Choosing moments to bound the energy of a ring of 8 sites in the attractive Hubbard model

The eight sites have one orbital each, and the eight bonds are 1–2–…–8 and 1–8. The Hamiltonian is H = −t Σ hᵢⱼ + U Σ nᵢ↑nᵢ↓, where hᵢⱼ = Σσ (c†ᵢσ cⱼσ + h.c.) hops along a bond. Here t = 1 and U = −6, so energies are in units of t.

E₀ is the lowest energy of this finite lattice model with seven electrons. Which of nine families of constraints raise a lower bound on it most cheaply?

Bounds are rounded outwards (lower ones down, upper ones up). Unless stated otherwise, gaps and percentages come from the printed numbers.

The one-electron levels are ±2, ±1.414 (twice) and 0 (twice), so seven free electrons leave an open shell, with one in the two orbitals at 0, at a total of −9.66. With the interaction, the best determinant found gives E₀ ≤ −21.417, and a Lanczos vector of spin 1/2 over 3920 determinants gives E₀ ≤ −22.656. Their difference, 1.239, serves as the correlation energy.

A ground state chosen with total Sᶻ = ½ makes the matrix ⟨A†B⟩ positive semidefinite for A, B in any list of operators, and has ⟨A†(Σnᵢ − 7)⟩ = ⟨A†(Sᶻ − ½)⟩ = 0, so the least ⟨H⟩ under these conditions is a lower bound. The first list has 1, cᵢσ, nᵢ, nᵢ↑nᵢ↓, cᵢ↑cᵢ↓, the spins Sᵢ and their adjoints. Averaging over the 16 permutations of the sites that preserve H leaves 43 unknown moments, and the bound is −27.657, which up to rounding is the free value plus U for three pairs. No state has the optimal moments found. They make site 1 empty, single and double with probabilities p₀ = 0.500, p₁ = 0.125 and p₂ = 0.375, for which Cauchy–Schwarz limits √(⟨h₁₂⟩² + ⟨h₁₈⟩²) to √(8p₁)(√p₀ + √p₂) = 1.32, yet they have √(1.207² + 1.207²) = 1.71.

At site 1 the equations of motion are
  [c₁↑, H] = −c₂↑ − c₈↑ − 6n₁↓c₁↑,
  [n₁↓c₁↑, H] = −6n₁↓c₁↑ − (n₁↓c₂↑ − S⁻₁c₂↓ + c†₂↓c₁↑c₁↓) − (n₁↓c₈↑ − S⁻₁c₈↓ + c†₈↓c₁↑c₁↓).
They suggest some of these nine candidates, each taken together with adjoints, spin-rotated images and i ↔ j:
- Hubbard operators: nᵢ↓cᵢ↑ on the 8 sites
- bond hops: c†ᵢσ cⱼσ′ on the 8 bonds
- bond pairs: cᵢσ cⱼσ′ on the 8 bonds
- charge-dressed electrons: nᵢcⱼ↑ on the 8 bonds
- pair-dressed holes: c†ⱼ↓cᵢ↑cᵢ↓ on the 8 bonds
- electron triples: cᵢ↑cᵢ↓cⱼ↑ on the 8 bonds
- assisted hops: Σσ (nᵢ,−σ − ½)c†ᵢσ cⱼσ on the 8 bonds
- distant pairs: cᵢσ cₖσ′ on the 8 pairs i, k two bonds apart
- two-site density matrices: ρ ⪰ 0 on the 8 bonds

Each round tries every candidate left. The table gives the share of the remaining gap that it closes, and in brackets the moments that it adds. Of those that close at least 2% and a third of the round's largest share, the best per added moment is kept. A row ends when its family is kept. Nothing tried in round 5 reaches 2%, so we stop there. Figures for sets whose bounds aren't printed use unrounded values.

candidate | round 1 | round 2 | round 3 | round 4 | round 5
Hubbard operators | 74% (16) | 58% (12)
bond hops | 70% (58) | 49% (56) | 1% (56) | 1% (52) | 0.3% (51)
bond pairs | 0% (27) | 19% (25) | 1% (25) | 1% (23) | <0.1% (21)
charge-dressed electrons | 0% (38) | 7% (34) | 19% (46)
pair-dressed holes | 0% (35) | 15% (33) | 14% (45) | 22% (64)
electron triples | 0% (30) | 0.3% (26) | 0% (26) | 0% (22) | 1% (16)
assisted hops | 49% (46) | 21% (42) | 0% (41) | 0% (39) | 0% (37)
distant pairs | 0% (27) | 0% (27) | 0% (25) | 0% (25) | 0% (22)
two-site density matrices | 52% (4)

round | added | moments | largest block | seconds for the kept set | E₀ ≥ | gap/correlation energy
1 | two-site density matrices | 47 | 6 | 0.07 | −25.045 | 193%
2 | Hubbard operators | 59 | 6 | 0.07 | −23.650 | 80%
3 | charge-dressed electrons | 105 | 8 | 0.1 | −23.459 | 65%
4 | pair-dressed holes | 169 | 12 | 0.2 | −23.281 | 50%

The bond pairs work together with the two-site density matrices: they raise the bound by under 0.001 in round 1, but by 0.464 in round 2. Once the two-site density matrices are in, the gain from assisted hops falls from 2.459 to 0.492. Leaving one family out of the final set multiplies its gap by 1.02 (two-site density matrices), 2.8 (Hubbard operators), 1.36 (charge-dressed electrons) and 1.28 (pair-dressed holes).

Here are some uncertified moments of the optima found, beside the symmetry-averaged trial state's.

moment | round 1 | round 2 | round 4 | trial state
⟨n₁↑n₁↓⟩ | 0.330 | 0.330 | 0.333 | 0.330
⟨h₁₂⟩ | 1.151 | 0.978 | 0.912 | 0.855

The mean occupations per one-electron orbital, each rounded on its own, are:

level | round 1 | round 2 | round 4 | trial state
−2.000 | 1.954 | 1.892 | 1.754 | 1.688
−1.414 | 1.916 | 1.637 | 1.662 | 1.640
0.000 | 0.570 | 0.736 | 0.675 | 0.645
1.414 | 0.027 | 0.119 | 0.198 | 0.264
2.000 | 0.021 | 0.126 | 0.176 | 0.215

With the multipliers checked in interval arithmetic, the families kept give −23.281 ≤ E₀ ≤ −22.656. For other values of U, here is the bracket with the first list and Hubbard operators, and the share of it that one more family closes.

U | −8 | −2 | 1 | 2 | 4 | 8 | 16
E₀ ≤ | −28.073 | −13.168 | −8.286 | −7.168 | −5.597 | −4.073 | −3.064
E₀ ≥ | −29.494 | −13.718 | −8.521 | −7.718 | −6.626 | −5.494 | −4.619
bond hops | 3% | 3% | 0% | 2% | 5% | 0.1% | 0%
bond pairs | 0% | 0% | 0% | 0% | 0% | 0% | 0%
charge-dressed electrons | 35% | 24% | 13% | 13% | 14% | 20% | 35%
pair-dressed holes | 21% | 12% | 7% | 3% | 3% | 2% | 1%
electron triples | 0% | 0% | 0% | 0% | 0% | 0% | 0%
assisted hops | 10% | 0% | 0% | 0% | 1% | 20% | 52%
distant pairs | 0% | 0% | 0% | 0% | 0% | 0% | 0%
two-site density matrices | 33% | 2% | 0.1% | 2% | 12% | 33% | 57%